Temple's inequality for two electrons on two triangles that share a side

The bonds ⟨ij⟩ are 1–2, 1–3, 2–3, 2–4, 3–4. An up and a down electron hop with amplitude −t, and have energy U on the same site and V on bonded sites. Enclose the lowest eigenvalue E₀ for
  (a) t = 1; U = 3; V = 2
  (b) t = 1; U = −8; V = −1
  (c) t = 3; U = −4; V = 2

Bounds on energies and overlaps are rounded outwards (lower ones down, upper ones up). Percentages come from the rounded numbers as printed.

(a) Let ψ depend on the particles' sites, in the order named. No off-diagonal element is positive, so by Perron–Frobenius some ground state is nonnegative and has every symmetry. Up to the site permutations (1 4) and (2 3), and exchanging the electrons, the amplitudes (with their weights) are ψ₁ on [1,1] (2), ψ₂ on [1,2] (8), ψ₃ on [1,4] (2), ψ₄ on [2,2] (2), ψ₅ on [2,3] (2). The weight w counts the configurations that share an amplitude. H is symmetric for the squared norm Σ wψ², and ⟨H⟩ = Σ wψ(Hψ)/Σ wψ². On the amplitudes, H acts as
  (Hψ)₁ = 3ψ₁ − 4ψ₂
  (Hψ)₂ = −ψ₁ + ψ₂ − ψ₃ − ψ₄ − ψ₅
  (Hψ)₃ = −4ψ₂
  (Hψ)₄ = −4ψ₂ + 3ψ₄ − 2ψ₅
  (Hψ)₅ = −4ψ₂ − 2ψ₄ + 2ψ₅

Delete row and column 2. What is left maps (1, 1, 3, 4) to (3, 0, 1, 2), so none of its levels is below the smallest entry-by-entry ratio of the second vector to the first (Barta). By interlacing, the second level of these equations is at least β = 0. Then ⟨(H − E₀)(H − β)⟩ ≥ 0 gives E₀ ≥ ⟨H⟩ − σ²/(β − ⟨H⟩), for a state of variance σ² with ⟨H⟩ < β (Temple), while E₀ ≤ ⟨H⟩.

ψ = (2, 3, 4, 3, 4) has Hψ = (−6, −10, −12, −11, −10), and
  ⟨ψ|ψ⟩ = 8 + 72 + 32 + 18 + 32 = 162
  ⟨ψ|Hψ⟩ = −24 − 240 − 96 − 66 − 80 = −506
  ⟨Hψ|Hψ⟩ = 72 + 800 + 288 + 242 + 200 = 1602
So ⟨H⟩ = −506/162 = −253/81 ≤ −3.1234 and σ² = 1602/162 − (506/162)² ≈ 0.1329. In terms of the three sums, Temple's bound is (β⟨ψ|Hψ⟩ − ⟨Hψ|Hψ⟩)/(β⟨ψ|ψ⟩ − ⟨ψ|Hψ⟩), so E₀ ≥ [−1602]/[506] = −801/253 ≥ −3.1661.

ψ = (7, 11, 14, 11, 13) has Hψ = (−23, −34, −44, −37, −40), and
  ⟨ψ|ψ⟩ = 98 + 968 + 392 + 242 + 338 = 2038
  ⟨ψ|Hψ⟩ = −322 − 2992 − 1232 − 814 − 1040 = −6400
  ⟨Hψ|Hψ⟩ = 1058 + 9248 + 3872 + 2738 + 3200 = 20116
So ⟨H⟩ = −6400/2038 = −3200/1019 ≤ −3.1403 and σ² = 20116/2038 − (6400/2038)² ≈ 0.0088. Then E₀ ≥ [−20116]/[6400] = −5029/1600 ≥ −3.1432. This state's squared overlap with the ground state is at least (β − ⟨H⟩)/(β − E₀) (Eckart), and so by the lower bound at least 0.999.

Hence −3.1432 ≤ E₀ ≤ −3.1403, a gap of 0.092% of the trial energy's depth below the best unsymmetrized configuration (at 0). Numerically (uncertified) E₀ ≈ −3.14145, so the lower bound has 60% of the slack.

(b) Now
  (Hψ)₁ = −8ψ₁ − 4ψ₂
  (Hψ)₂ = −ψ₁ − 2ψ₂ − ψ₃ − ψ₄ − ψ₅
  (Hψ)₃ = −4ψ₂
  (Hψ)₄ = −4ψ₂ − 8ψ₄ − 2ψ₅
  (Hψ)₅ = −4ψ₂ − 2ψ₄ − ψ₅

Delete row and column 2. What is left maps (1, 1, 3, 1) to (−8, 0, −26, −7), so β = −26/3.

ψ = (2, 1, 0, 4, 1) has Hψ = (−20, −9, −4, −38, −13), and
  ⟨ψ|ψ⟩ = 8 + 8 + 32 + 2 = 50
  ⟨ψ|Hψ⟩ = −80 − 72 − 304 − 26 = −482
  ⟨Hψ|Hψ⟩ = 800 + 648 + 32 + 2888 + 338 = 4706
So ⟨H⟩ = −482/50 = −9.64 and σ² = 4706/50 − (482/50)² = 1.1904. Then E₀ ≥ [−(26/3)·(−482) − 4706]/[−(26/3)·50 + 482] = −793/73 ≥ −10.8631.

ψ = (7, 3, 1, 11, 4) has Hψ = (−68, −29, −12, −108, −38), and
  ⟨ψ|ψ⟩ = 98 + 72 + 2 + 242 + 32 = 446
  ⟨ψ|Hψ⟩ = −952 − 696 − 24 − 2376 − 304 = −4352
  ⟨Hψ|Hψ⟩ = 9248 + 6728 + 288 + 23328 + 2888 = 42480
So ⟨H⟩ = −4352/446 = −2176/223 ≤ −9.7578 and σ² = 42480/446 − (4352/446)² ≈ 0.0310. Then E₀ ≥ [−(26/3)·(−4352) − 42480]/[−(26/3)·446 + 4352] = −3572/365 ≥ −9.7864. This state's squared overlap with the ground state is at least 0.974.

Hence −9.7864 ≤ E₀ ≤ −9.7578, a gap of 1.6% of the trial energy's depth below the best unsymmetrized configuration (at −8). Numerically E₀ ≈ −9.7615, so the lower bound has 87% of the slack.

(c) Now
  (Hψ)₁ = −4ψ₁ − 12ψ₂
  (Hψ)₂ = −3ψ₁ − ψ₂ − 3ψ₃ − 3ψ₄ − 3ψ₅
  (Hψ)₃ = −12ψ₂
  (Hψ)₄ = −12ψ₂ − 4ψ₄ − 6ψ₅
  (Hψ)₅ = −12ψ₂ − 6ψ₄ + 2ψ₅

Delete row and column 2. What is left maps (1, 1, 3, 2) to (−4, 0, −24, −14), so β = −8.

ψ = (2, 2, 2, 4, 3) has Hψ = (−32, −35, −24, −58, −42), and
  ⟨ψ|ψ⟩ = 8 + 32 + 8 + 32 + 18 = 98
  ⟨ψ|Hψ⟩ = −128 − 560 − 96 − 464 − 252 = −1500
  ⟨Hψ|Hψ⟩ = 2048 + 9800 + 1152 + 6728 + 3528 = 23256
So ⟨H⟩ = −1500/98 = −750/49 ≤ −15.3061 and σ² = 23256/98 − (1500/98)² ≈ 3.0287. Then E₀ ≥ [−8·(−1500) − 23256]/[−8·98 + 1500] = −2814/179 ≥ −15.7207.

ψ = (4, 4, 3, 7, 5) has Hψ = (−64, −61, −48, −106, −80), and
  ⟨ψ|ψ⟩ = 32 + 128 + 18 + 98 + 50 = 326
  ⟨ψ|Hψ⟩ = −512 − 1952 − 288 − 1484 − 800 = −5036
  ⟨Hψ|Hψ⟩ = 8192 + 29768 + 4608 + 22472 + 12800 = 77840
So ⟨H⟩ = −5036/326 = −2518/163 ≤ −15.4478 and σ² = 77840/326 − (5036/326)² ≈ 0.1369. Then E₀ ≥ [−8·(−5036) − 77840]/[−8·326 + 5036] = −9388/607 ≥ −15.4663. This state's squared overlap with the ground state is at least 0.997.

Hence −15.4663 ≤ E₀ ≤ −15.4478, a gap of 0.16% of the trial energy's depth below the best unsymmetrized configuration (at −4). Numerically E₀ ≈ −15.4551, so the lower bound has 61% of the slack.